Magnetization curves of an Ising model on the hcp lattice, with J₁, J₁′, J₃ and J₄

The infinite hcp lattice consists of the integer points (x, y, z) with x − y ≡ 0 mod 3 for even z and x − y ≡ 1 mod 3 for odd z, with metric R² = x² + xy + y² + 2z². Each site has a spin σ = ±1, and H = Σ J σᵢσⱼ, counting each pair once, with couplings labelled by symmetry class.

class | R² | example | pairs per site
1 | 3 | (0,0,0) to (1,1,0), Δz = 0 | 3
1′ | 3 | (0,0,0) to (1,0,1), Δz = ±1 | 3
3 | 8 | (0,0,0) to (0,0,2) | 1
4 | 9 | (0,0,0) to (2,1,1), Δz = ±1 | 6

Bound the least energy per site E₀ at each magnetization M from 0 to 1/2, for (J₁, J₁′, J₃, J₄) = (20, 12, 7, 3).

With spatial averages M = ⟨σ⟩ and C = ⟨σᵢσⱼ⟩, the energy per site is E = 3J₁C₁ + 3J₁′C₁′ + J₃C₃ + 6J₄C₄. An inequality that holds in every state of a small cluster can be averaged over all the cluster's symmetry images. That makes it a linear constraint on these moments in any configuration, periodic or not. Below, a, b, c, … are the values on a cluster's sites, in order, and brackets give the classes of their pairs. Coexisting domains of two structures attain the chord between their points (M, E). Kanamori's method proves a chord to be E₀ by writing E minus the chord as a sum of nonnegative terms.

For (20, 12, 7, 3), E = 60C₁ + 36C₁′ + 7C₃ + 18C₄. A search of periodic cells suggests these structures, with moments (M, C₁, C₁′, C₃, C₄):
I: σ = −1 only where x + y ≡ 0 mod 2 (4-site cell, B19 order); (0, −1/3, −1/3, 1, −1/3); E = −31
II: σ = −1 only at (−1,1,−1), (0,2,−1), (1,3,−1), (0,0,0), (0,3,0), (0,−1,1), (1,0,1), (2,1,1), (−1,2,2), (0,3,2), (1,4,2), (−1,1,3), (2,1,3), (0,0,4), (1,1,4), (2,2,4), with periods (3,−3,0), (3,3,0), (0,0,6) (36-site cell); (1/9, −1/3, −1/9, −1/3, −1/9); E = −85/3
III: σ = −1 only where 2x − z ≡ 0, 1 mod 5 (10-site cell); (1/5, −1/3, −1/15, −3/5, 1/15); E = −127/5
IV: σ = −1 only where y + z ≡ 0 mod 3 (6-site cell); (1/3, −1/3, 1/9, −1/3, 1/9); E = −49/3
V: σ = −1 only at (0,0,0), (0,2,1), with periods (0,0,2), (2,2,0), (−2,4,0) (8-site cell, D0₁₉ order); (1/2, 0, 0, 1, 0); E = 7

On the equilateral triangle a (0,0,0), b (1,1,0), c (−1,2,0) [all pairs in class 1], ⟨(a+b+c)²⟩ = 3 + 6C₁ ≥ 1, as the sum is odd, so L₁ = 1 + 3C₁ ≥ 0.
On the 5-site cluster a (1,0,−1), b (1,1,0), c (2,2,0), d (0,3,0), e (1,0,1) [bc, bd, cd in class 1; ab, be in 1′; ae in 3; ac, ad, ce, de in 4], ⟨(a+b+c+d+e)²⟩ = 5 + 6C₁ + 4C₁′ + 2C₃ + 8C₄ ≥ 1, so L₂ = 2 + 3C₁ + 2C₁′ + C₃ + 4C₄ ≥ 0.
On the triangular bipyramid a (1,0,−1), b (2,−1,0), c (0,0,0), d (1,1,0), e (1,0,1) [bc, bd, cd in 1; ab, ac, ad, be, ce, de in 1′; ae in 3], ⟨(a+b+c+d+e)²⟩ = 5 + 6C₁ + 12C₁′ + 2C₃ ≥ 1, so L₃ = 2 + 3C₁ + 6C₁′ + C₃ ≥ 0.
On a (1,0,−1), b (−1,1,−1), c (0,2,−1), d (2,−1,0), e (0,0,0), f (−2,1,0), g (1,1,0), k (−1,2,0), l (0,3,0), m (1,0,1), o (−1,1,1), p (0,2,1), add these lines, whose means follow the arrows:
  −2(a + b + c + d + e + f + g + k + l + m + o + p) → −24M
  2(ab + ac + bc + de + dg + ef + eg + ek + fk + gk + gl + kl + mo + mp + op) → 30C₁
  ad + ae + ag + be + bf + bk + cg + ck + cl + dm + em + eo + fo + gm + gp + ko + kp + lp → 18C₁′
  am + bo + cp → 3C₃
  af + al + bd + bl + cd + cf + do + dp + fm + fp + lm + lo → 12C₄
Over 2¹² states the least sum is −17, so L₄ = 17 − 24M + 30C₁ + 18C₁′ + 3C₃ + 12C₄ ≥ 0.
Chord I–II is exact, as E − (24M − 31) = 6L₁ + (3/2)L₂ + (5/2)L₃ + L₄ ≥ 0.
On a cluster of 18 sites, optimized weights (not listed), checked on all 2¹⁸ states, give L₅ = 283 − 378M + 438C₁ + 384C₁′ + 81C₃ + 192C₄ ≥ 0.
Chord II–III is not proved: E − (33M − 354/11) = (239/44)L₁ + (15/44)L₂ + L₃ + (29/44)L₄ + (1/22)L₅ ≥ 0 falls 2/11 short, at moments (13/99, −1/3, −7/99, −19/33, −7/99) for which no structure was found.
On (0,0,0), (0,0,2) [in class 3], L₆ = ⟨(1−a)(1−b)⟩ = 1 − 2M + C₃ ≥ 0.
On the sites of L₄, add:
  −3(a + b + c + m + o + p) − 4(d + e + f + g + k + l) → −42M
  3(de + dg + ef + eg + ek + fk + gk + gl + kl) + 2(ab + ac + bc + mo + mp + op) → 39C₁
  2(ad + bf + cl + dm + fo + lp) + ae + ag + be + bk + cg + ck + em + eo + gm + gp + ko + kp → 24C₁′
  am + bo + cp → 3C₃
  af + al + bd + bl + cd + cf + do + dp + fm + fp + lm + lo → 12C₄
Over 2¹² states the least sum is −24, so L₇ = 8 − 14M + 13C₁ + 8C₁′ + C₃ + 4C₄ ≥ 0.
Chord III–IV is exact, as E − (68M − 39) = (1/2)L₁ + (5/2)L₆ + (9/2)L₇ ≥ 0.
On (0,0,0), (1,1,0) [in class 1], L₈ = ⟨(1−a)(1−b)⟩ = 1 − 2M + C₁ ≥ 0.
On the regular tetrahedron a (2,−1,0), b (0,0,0), c (1,1,0), d (1,0,1) [ab, ac, bc in 1; ad, bd, cd in 1′], ⟨(a+b+c+d−1)²⟩ = 5 − 8M + 6C₁ + 6C₁′ ≥ 1, so L₉ = 2 − 4M + 3C₁ + 3C₁′ ≥ 0.
On the sites of L₂, ⟨(a+b+c+d+e−2)²⟩ = 9 − 20M + 6C₁ + 4C₁′ + 2C₃ + 8C₄ ≥ 1, so L₁₀ = 4 − 10M + 3C₁ + 2C₁′ + C₃ + 4C₄ ≥ 0.
On the sites of L₃, ⟨(a+b+c+d+e−2)²⟩ = 9 − 20M + 6C₁ + 12C₁′ + 2C₃ ≥ 1, so L₁₁ = 4 − 10M + 3C₁ + 6C₁′ + C₃ ≥ 0.
Chord IV–V is exact, as E − (140M − 63) = 27L₈ + 4L₉ + (9/2)L₁₀ + (5/2)L₁₁ ≥ 0.

So in a field, with energy E − hM, M = 0 for 0 < h < 24 and M = 1/3 for 68 < h < 140. This leaves out the structures next to an unproved chord. A linear program at fixed M also bounds E₀, starting from the range that the one-site moment leaves each term alone (Fréchet's inequalities). The table gives its bound at the M of I, II, III, IV and V as larger clusters are admitted, and the worst gap there, relative to the 31 by which I beats a random arrangement with the same M, which has E = 0.

M | 0 | 1/9 | 1/5 | 1/3 | 1/2 | gap
each term alone (Fréchet) | −121 | −847/9 | −363/5 | −121/3 | 0 | 290%
plus L on ≤ 3 sites | −81 | −607/9 | −283/5 | −121/3 | 0 | 161%
plus L on ≤ 4 sites | −57 | −415/9 | −187/5 | −73/3 | 0 | 84%
plus L on ≤ 5 sites | −31 | −263/9 | −139/5 | −49/3 | 7 | 7.7%
plus L on ≤ 12 sites | −31 | −85/3 | −127/5 | −49/3 | 7 | 0
plus L on ≤ 18 sites | −31 | −85/3 | −127/5 | −49/3 | 7 | 0

The searches whose results were kept took 3 s.